Building the Kantorovich potential of three dipoles on 11 sites of a triangular lattice

A finite lattice model has three dipoles, at most one per site. Along two unit vectors at 60°, the sites are A (4,0), B (3,1), C (1,2), D (2,2), E (0,3), F (1,3), G (2,3), H (3,3), J (0,4), K (1,4), L (2,4):

       A
      B
   C D
  E F G H
   J K L

The dipolar pair energy 400/r³ is rounded to w = 400, 77, 50, 22, 15, 10, 9, 6 at squared distances r² = 1, 3, 4, 7, 9, 12, 13, 16. The mean occupations are ρ = A 0.05, B 0.05, C 0.15, D 0.2, E 0.2, F 0.75, G 0.3, H 0.1, J 0.3, K 0.65, L 0.25. A plan is a mixture of configurations (lists of occupied sites) with these means, and V is the least mean repulsion of any plan. No quantum state with these occupations has less.

The pair energies are
    B  C   D   E   F   G   H   J   K   L
A 400 22  50   9  15  22  22   6   9  10
B     77 400  22  50  77  50  15  22  22
C        400 400 400  77  22  77  50  22
D             77 400 400  77  50  77  50
E                400  50  15 400  77  22
F                    400  50 400 400  77
G                        400  77 400 400
H                             22  77 400
J                                400  50
K                                    400

Given any potential u on the sites, call a configuration's repulsion minus its sum of u its net energy. If c is the lowest of the 165 net energies, averaging gives V ≥ c + Σ u_i ρ_i. Start from the Fermi–Amaldi potential, 2/3 of Σ_{j≠i} w_ij ρ_j, rounded: u = A 44, B 137, C 368, D 402, E 379, F 498, G 553, H 226, J 467, K 458, L 341. The lowest is CGJ, with c = 231 − 368 − 553 − 467 = −1157, so V ≥ −1157 + 1305.5 = 148.5.

If every lowest configuration has at most k dipoles in a set S, but ρ(S) > k, raising u on S by δ gains δ(ρ(S) − k), until a fuller configuration ties. Each step scans many sets for an S with a large gain. It lists the configurations that are lowest, then one that ties with them soonest and its present net energy.
1. S = FGKL has ρ = 1.95 but gets 1 from CGJ. EGK has 2 there, at 527 − 379 − 553 − 458 = −863, so δ = 294. Now u = (44, 137, 368, 402, 379, 792, 847, 226, 467, 752, 635), c = −1451, V ≥ 427.8.
2. S = DFK has ρ = 1.6 but gets at most 1 from CGJ, EGK. DEK has 2 there, at 231 − 402 − 379 − 752 = −1302, so δ = 149. Now u = (44, 137, 368, 551, 379, 941, 847, 226, 467, 901, 635), c = −1600, V ≥ 517.2.
3. S = ACEFJ has ρ = 1.45 but gets 1 from DEK, DFL, EGK, FKL. AFL has 2 there, at 102 − 44 − 941 − 635 = −1518, so δ = 82. Now u = (126, 137, 450, 551, 461, 1023, 847, 226, 549, 901, 635), c = −1682, V ≥ 554.1.
4. S = ABDFGHJK has ρ = 2.4 but gets 2 from AFL, DEK, DFL, EGK, FKL. AFK has 3 there, at 424 − 126 − 1023 − 901 = −1626, so δ = 56. Now u = (182, 193, 450, 607, 461, 1079, 903, 282, 605, 957, 635), c = −1794, V ≥ 576.5.
5. S = CEF has ρ = 1.1 but gets 1 from AFK, AFL, DEK, DFL, EGK, FKL. EFL has 2 there, at 499 − 461 − 1079 − 635 = −1676, so δ = 118. Now u = (182, 193, 568, 607, 579, 1197, 903, 282, 605, 957, 635), c = −1912, V ≥ 588.3.
6. S = BDFGJK has ρ = 2.25 but gets at most 2 from AFK, AFL, DEK, DFL, EFL, EGK, FKL. DFK has 3 there, at 877 − 607 − 1197 − 957 = −1884, so δ = 28. Now u = (182, 221, 568, 635, 579, 1225, 931, 282, 633, 985, 635), c = −1968, V ≥ 595.3.
7. S = ABCDEFGHJ has ρ = 2.1 but gets at most 2 from AFK, DEK, DFK, DFL, EGK, FKL. FGJ has 3 there, at 877 − 1225 − 931 − 633 = −1912, so δ = 56. Now u = (238, 277, 624, 691, 635, 1281, 987, 338, 689, 985, 635), c = −2080, V ≥ 600.9.
8. S = CEF has ρ = 1.1 but gets 1 from AFK, DEK, DFK, DFL, EGK, FGJ. EFG has 2 there, at 850 − 635 − 1281 − 987 = −2053, so δ = 27. Now u = (238, 277, 651, 691, 662, 1308, 987, 338, 689, 985, 635), c = −2107, V ≥ 603.6.
9. S = BC has ρ = 0.2 but gets none from AFK, DEK, DFK, DFL, EFG, EGK, FGJ. BFK has 1 there, at 472 − 277 − 1308 − 985 = −2098, so δ = 9. Now u = (238, 286, 660, 691, 662, 1308, 987, 338, 689, 985, 635), c = −2107, V ≥ 605.4.
10. S = CHJKL has ρ = 1.45 but gets at most 1 from AFK, BFK, DEK, DFK, DFL, EFG, EGK, FGJ. CGJ has 2 there, at 231 − 660 − 987 − 689 = −2105, so δ = 2. Now u = (238, 286, 662, 691, 662, 1308, 987, 340, 691, 987, 637), c = −2109, V ≥ 606.3.
11. S = CEFH has ρ = 1.2 but gets 1 from AFK, BFK, CGJ, CGK, DEK, DFK, DFL, EGK, FGJ, FJL. CFL has 2 there, at 499 − 662 − 1308 − 637 = −2108, so δ = 1. Now u = (238, 286, 663, 691, 663, 1309, 987, 341, 691, 987, 637), c = −2110, V ≥ 606.5.
12. S = CEFJK has ρ = 2.05 but gets at most 2 from AFK, BFK, CFL, CGJ, CGK, DEK, DFK, DFL, EFL, EGK, FGJ, FHK, FJL. CFK has 3 there, at 850 − 663 − 1309 − 987 = −2109, so δ = 1. Now u = (238, 286, 664, 691, 664, 1310, 987, 341, 692, 988, 637), c = −2112, V ≥ 606.55.

The lowest configurations can now be mixed into ρ, and such a plan attains the bound:
probability | configuration | repulsion | sum of u
0.2 | FJL | 400 + 77 + 50 = 527 | 2639
0.15 | DFK | 400 + 77 + 400 = 877 | 2989
0.15 | EGK | 50 + 77 + 400 = 527 | 2639
0.1 | FGJ | 400 + 400 + 77 = 877 | 2989
0.1 | FHK | 50 + 400 + 77 = 527 | 2639
0.05 | AFK | 15 + 9 + 400 = 424 | 2536
0.05 | BFK | 50 + 22 + 400 = 472 | 2584
0.05 | CFK | 400 + 50 + 400 = 850 | 2962
0.05 | CFL | 400 + 22 + 77 = 499 | 2611
0.05 | CGK | 77 + 50 + 400 = 527 | 2639
0.05 | DEK | 77 + 77 + 77 = 231 | 2343
Hence V = 0.2·527 + 0.15·877 + 0.15·527 + 0.1·877 + 0.1·527 + 0.05·424 + 0.05·472 + 0.05·850 + 0.05·499 + 0.05·527 + 0.05·231 = 606.55, which is 373.04 below the mean field, Σ_{i<j} w_ij ρ_i ρ_j = 979.59. Relative to that 373.04, the gap was 123% initially, 14% after step 3, 3.0% after step 6, 0.31% after step 9 and 0.013% after step 11.

A state with this density exceeds V by its mean net energy above c. The next configurations are DFL (1 above), EFG (1 above), AFG (14 above), EFK (27 above), FGK (27 above) and BFL (28 above), which ties with one other. So any state with this density, quantum or classical, whose repulsion is at most 606.65 has at least 90% of its probability on the 13 lowest ones.